Contact forces on a line: energy bounds for AAB, AAAB, AAAAB and AAAAAB with masses 1 : 3

Particles on a continuous line, at zero total momentum, have H = Σpᵢ²/2mᵢ − Σgᵢⱼ δ(xᵢ − xⱼ), with ħ = 1, masses m_A = 1 and m_B = 3, and couplings g_AA = 2 and g_AB = 3. Like particles are bosons. Bound the bottom E of the spectrum of AAB, AAAB, AAAAB and AAAAAB, and test its stability.

Bounds given as decimals are rounded outwards (lower ones down, upper ones up), and decimal values of ε down. Percentages come from the printed numbers.

Pairs. If the kinetic energy is shared out as Σaᵢⱼpᵢⱼ², with pᵢⱼ conjugate to xᵢ − xⱼ, each attractive pair contributes at least −g²/4a. With μ the reduced mass, the naive a = 1/[2μ(N − 1)], for N particles, drops the pairs' overall motion, and Hall and Post's a = (mᵢ + mⱼ)/(2μΣm) does not. Their optimized version also mixes spectators' momenta into each pᵢⱼ (particles are numbered alphabetically). Percentages are gaps to the best upper bound, relative to its size.
For AAB, the attractive pairs AA and AB get a = (1/2, 1/3) and E ≥ −2 + 2 × (−27/4) = −31/2 (57%), or a = (2/5, 8/15) and E ≥ −5/2 + 2 × (−135/32) = −175/16 (10%). Optimizing gained nothing, once the mixing was rounded to simple fractions.
For AAAB, the attractive pairs AA and AB get a = (1/3, 2/9) and E ≥ 3 × (−3) + 3 × (−81/8) = −315/8 (91%), or a = (1/3, 4/9) and E ≥ 3 × (−3) + 3 × (−81/16) = −387/16 (18%). Optimizing gained nothing, once the mixing was rounded to simple fractions.
For AAAAB, the attractive pairs AA and AB get a = (1/4, 1/6) and E ≥ 6 × (−4) + 4 × (−27/2) = −78 (114%), or a = (2/7, 8/21) and E ≥ 6 × (−7/2) + 4 × (−189/32) = −357/8 (23%). Optimizing gained nothing, once the mixing was rounded to simple fractions.
For AAAAAB, the attractive pairs AA and AB get a = (1/5, 2/15) and E ≥ 10 × (−5) + 5 × (−135/8) = −1075/8 (130%), or a = (1/4, 1/3) and E ≥ 10 × (−4) + 5 × (−27/4) = −295/4 (26%). Optimizing gained nothing, once the mixing was rounded to simple fractions.

Orderings. Cut space into the orderings of the particles, and split each contact's g into shares y and y′ for the two orderings that meet there. In one ordering, give the particles numbers u that step up by y from left to right. Completing the squares |∂ᵢΨ + 2mᵢuᵢΨ|², with Σmu shifted to 0, absorbs those shares and leaves the energy ε = −2[Σmu² − (Σmu)²/Σm], so E ≥ min ε. One choice is y = g/2. Another is Barta's, 2mᵢuᵢ = −∂ᵢ ln ψ for ψ = exp(−Σκᵢⱼ|xᵢ − xⱼ|) with κ = μg, and then ε is ψ's local energy. Mirror images are counted together.
For AAB, κ = 1 (AA) and 9/4 (AB).
ordering | ε for y = g/2 | 2mu from ψ | its ε
AAB | −53/5 | −13/4, −5/4, 9/2 | −151/16
ABA | −9 | −13/4, 0, 13/4 | −169/16
Halving is limited by AAB, where u = (0, 1, 5/2) and E ≥ −2[79/4 − (17/2)²/5] = −53/5 (7.1%). Barta's choice is limited by ABA, and gives E ≥ −169/16 (6.7%).
For AAAB, κ = 1 (AA) and 9/4 (AB).
ordering | ε for y = g/2 | 2mu from ψ | its ε
AAAB | −91/4 | −17/4, −9/4, −1/4, 27/4 | −307/16
AABA | −233/12 | −17/4, −9/4, 9/4, 17/4 | −343/16
Halving is limited by AAAB, where u = (0, 1, 2, 7/2) and E ≥ −2[167/4 − (27/2)²/6] = −91/4 (11%). Barta's choice is limited by AABA, and gives E ≥ −343/16 (4.2%).
For AAAAB, κ = 1 (AA) and 9/4 (AB).
ordering | ε for y = g/2 | 2mu from ψ | its ε
AAAAB | −286/7 | −21/4, −13/4, −5/4, 3/4, 9 | −269/8
AAABA | −250/7 | −21/4, −13/4, −5/4, 9/2, 21/4 | −37
AABAA | −34 | −21/4, −13/4, 0, 13/4, 21/4 | −305/8
Halving is limited by AAAAB, where u = (0, 1, 2, 3, 9/2) and E ≥ −2[299/4 − (39/2)²/7] = −286/7 (12%). Barta's choice is limited by AABAA, and gives E ≥ −305/8 (4.7%).
For AAAAAB, κ = 1 (AA) and 9/4 (AB).
ordering | ε for y = g/2 | 2mu from ψ | its ε
AAAAAB | −1055/16 | −25/4, −17/4, −9/4, −1/4, 7/4, 45/4 | −215/4
AAAABA | −943/16 | −25/4, −17/4, −9/4, −1/4, 27/4, 25/4 | −233/4
AAABAA | −887/16 | −25/4, −17/4, −9/4, 9/4, 17/4, 25/4 | −121/2
Halving is limited by AAAAAB, where u = (0, 1, 2, 3, 4, 11/2) and E ≥ −2[483/4 − (53/2)²/8] = −1055/16 (13%). Barta's choice is limited by AAABAA, and gives E ≥ −121/2 (3.6%).

Best shares. Maximizing min ε, with y + y′ ≥ g at each contact, is a convex problem, whose solution is rounded here. The last column compares its multipliers with the orderings' probabilities in the best one-term trial state shown below, each rounded so that they add up to 1. For AAB:
ordering | y | ε | probability
AAB | 1, 1.426 | −9.903 | 0.577 / 0.582
ABA | 1.574, 1.574 | −9.910 | 0.423 / 0.418
So E ≥ −9.910, and with six decimals in y, E ≥ −9.9058 (0.042%, 0.06 s).
For AAAB:
ordering | y | ε | probability
AAAB | 1, 1, 1.352 | −20.60 | 0.366 / 0.378
AABA | 1, 1.5, 1.648 | −20.59 | 0.634 / 0.622
So E ≥ −20.60, and with six decimals in y, E ≥ −20.591 (0.063%, 0.01 s).
For AAAAB:
ordering | y | ε | probability
AAAAB | 1, 1, 1, 1.276 | −36.43 | 0.250 / 0.262
AAABA | 1, 1, 1.425, 1.724 | −36.43 | 0.472 / 0.468
AABAA | 1, 1.575, 1.575, 1 | −36.45 | 0.278 / 0.270
So E ≥ −36.45, and with six decimals in y, E ≥ −36.430 (0.060%, 0.02 s).
For AAAAAB:
ordering | y | ε | probability
AAAAAB | 1, 1, 1, 1, 1.2 | −58.40 | 0.179 / 0.199
AAAABA | 1, 1, 1, 1.35, 1.8 | −58.42 | 0.358 / 0.358
AAABAA | 1, 1, 1.5, 1.65, 1 | −58.43 | 0.463 / 0.443
So E ≥ −58.43, and with six decimals in y, E ≥ −58.422 (0.058%, 0.02 s).

Upper bounds. The state exp(−Σ c × gap between neighbours) is continuous if each rate c depends only on the two groups that the gap separates, and an ordering then has weight Π1/c, as does its mirror image.
For AAB, ψ has c = 13/4 (A|AB) and 9/2 (B|AA), and the weighted mean of its ε gives E ≤ −871/88. Rates (3.2, 4.6) give −9.8986, and a sum of six such terms gives −9.9016 (0.1 s).
For AAAB, ψ has c = 17/4 (A|AAB), 27/4 (B|AAA) and 13/2 (AA|AB), and the weighted mean of its ε gives E ≤ −905/44. Rates (4.2, 6.9, 6.5) give −20.576, and a sum of six such terms gives −20.578 (0.2 s).
For AAAAB, ψ has c = 21/4 (A|AAAB), 9 (B|AAAA), 17/2 (AA|AAB) and 39/4 (AB|AAA), and the weighted mean of its ε gives E ≤ −1601/44. Rates (5.2, 9.3, 8.5, 9.8) give −36.402, and a sum of six such terms gives −36.408 (1.7 s).
For AAAAAB, ψ has c = 25/4 (A|AAAAB), 45/4 (B|AAAAA), 21/2 (AA|AAAB), 13 (AB|AAAA) and 51/4 (AAA|AAB), and the weighted mean of its ε gives E ≤ −5135/88. A sum of six such terms gives −58.388 (0.9 s).

Result. The same method bounds the fragments, whose energies are the break-up thresholds. For AAB, −9.9058 ≤ E ≤ −9.9016. The thresholds obey E(AB) ≥ −27/8 and E(AA) ≥ −1, so AAB is stable by at least 6.5. For AAAB, −20.591 ≤ E ≤ −20.578. The thresholds obey E(AAB) ≥ −9.906, E(AB) + E(AA) ≥ −4.375 and E(AAA) ≥ −4.000, so AAAB is stable by at least 10. For AAAAB, −36.430 ≤ E ≤ −36.408. The thresholds obey E(AAAB) ≥ −20.591, E(AAB) + E(AA) ≥ −10.906, E(AAAA) ≥ −10.000 and E(AAA) + E(AB) ≥ −7.375, so AAAAB is stable by at least 15. For AAAAAB, −58.422 ≤ E ≤ −58.388. The thresholds obey E(AAAAB) ≥ −36.430, E(AAAB) + E(AA) ≥ −21.591, E(AAAAA) ≥ −20.000 and E(AAB) + E(AAA) ≥ −13.906, and the rest are no lower than the last, so AAAAAB is stable by at least 21.